A strict-correlation bound on the ground state of four electrons hopping on 7 sites of a honeycomb lattice

A finite lattice model has four spin-polarized electrons, at most one per site. Along two unit vectors at 60°, the sites are A (3,0), B (3,1), C (2,2), D (0,3), E (2,3), F (0,4), G (1,4):

     A
      B
     C
  D   E
   F G

The Coulomb pair energy 60/r is rounded to w = 60, 35, 30, 23, 20, 17, 17 at squared distances r² = 1, 3, 4, 7, 9, 12, 13. A neutralizing background, −(4/7)Σ_j w_ij, gives the rounded site energies v = A −98, B −126, C −146, D −116, E −139, F −127, G −131. With n_i counting the particles on site i, the Hamiltonian is Ĥ = T + Σ v_i n_i + W, where W is the total repulsion and T hops with amplitude −t = −20 along the bonds AB, BC, CE, DF, EG, FG. E₀ is its lowest eigenvalue.

Bounds are rounded outwards (lower ones down, upper ones up). Gaps come from the printed numbers.

The pair energies are
   B  C  D  E  F  G
A 60 35 20 23 17 17
B    60 23 35 20 23
C       35 60 30 35
D          30 60 35
E             35 60
F                60

Upper bounds. Without hopping, the best configuration (list of occupied sites) is ACDG, with repulsion 35 + 20 + 17 + 35 + 35 + 35 = 177 and site energy −491, so E₀ ≤ −314. A trial vector from diagonalizing 35 states gives E₀ ≤ −381.48, with ⟨n⟩ = A 0.64, B 0.44, C 0.71, D 0.63, E 0.43, F 0.46, G 0.69. Gaps are relative to the 67.48 that hopping gains.

Lower bounds. For any potential u, Ĥ = (T + Σ (v_i + u_i) n_i) + (W − Σ u_i n_i). The first part describes free fermions, and is at least the sum of its lowest filled levels, which are rounded down here. The second is classical, and is at least its minimum over the 35 configurations.
1. Take u = 0. The filled levels sum to −173.52 − 156.47 − 139.50 − 123.70 = −593.19. The classical minimum is 177, at ACDG. So E₀ ≥ −416.19 (gap 51%).
2. Take u = −v, which leaves bare hopping. The filled levels sum to −36.96 − 28.29 − 15.31 + 0.00 = −80.56. The classical minimum is 177 − 491 = −314, at ACDG. So E₀ ≥ −394.56 (gap 19%).
3. Take the mean field of the trial occupations, Σ_{j≠i} w_ij ⟨n_j⟩, rounded and shifted: u = (0, 43, 42, 19, 56, 42, 28). The filled levels sum to −131.33 − 122.00 − 107.95 − 100.31 = −461.59. The classical minimum is 203 − 160 = 43, at BDEF. So E₀ ≥ −418.59 (gap 55%).
4. Maximize over u, which is Kohn–Sham theory with the strictly correlated functional, and round: u = (0, 34, 44, 13, 39, 30, 33). The filled levels sum to −135.85 − 126.15 − 113.94 − 100.21 = −476.15. The classical minimum is 190 − 103 = 87, at ABEF (tied with ACDG, ACEF, ACFG, BCDG, BCFG, BDEF and BDEG). So E₀ ≥ −389.15 (gap 11%).

Before u is rounded, mixtures of the free ground states and of the classical minima share one density, A 0.65, B 0.43, C 0.66, D 0.69, E 0.49, F 0.45, G 0.61 (uncertified; rounding makes them total 3.98). The determinant of the filled levels is itself a trial state, with energy at most −379.6. The gap of 7.67 has two sources: the trial vector lies 1.50 above step 4's sum of levels and 6.17 above its classical minimum. Eight of the vector's likeliest configurations are
configuration | repulsion W | Σu | W − Σu above its minimum | probability
ACDG | 35 + 20 + 17 + 35 + 35 + 35 = 177 | 90 | 0 | 0.188
ACFG | 35 + 17 + 17 + 30 + 35 + 60 = 194 | 107 | 0 | 0.111
BCDG | 60 + 23 + 23 + 35 + 35 + 35 = 211 | 124 | 0 | 0.110
ACEF | 35 + 23 + 17 + 60 + 30 + 35 = 200 | 113 | 0 | 0.071
BDEG | 23 + 35 + 23 + 30 + 35 + 60 = 206 | 119 | 0 | 0.061
BCFG | 60 + 20 + 23 + 30 + 35 + 60 = 228 | 141 | 0 | 0.061
ADEG | 20 + 23 + 17 + 30 + 35 + 60 = 185 | 85 | 13 | 0.054
ACDE | 35 + 20 + 23 + 35 + 60 + 30 = 203 | 96 | 20 | 0.051

Changing the hopping, with u optimized anew and each gap relative to that hopping's gain:
t | E₀ ≥, with u = 0 | E₀ ≥, best u | E₀ ≤ | gap
1 | −366.2 | −315.68 | −314.54 | 211%
3 | −367.4 | −322.36 | −318.50 | 86%
10 | −382.9 | −349.28 | −342.63 | 23%
20 | −416.2 | −389.15 | −381.48 | 11%
30 | −453.5 | −429.26 | −421.18 | 7.5%
100 | −730.7 | −710.96 | −702.16 | 2.3%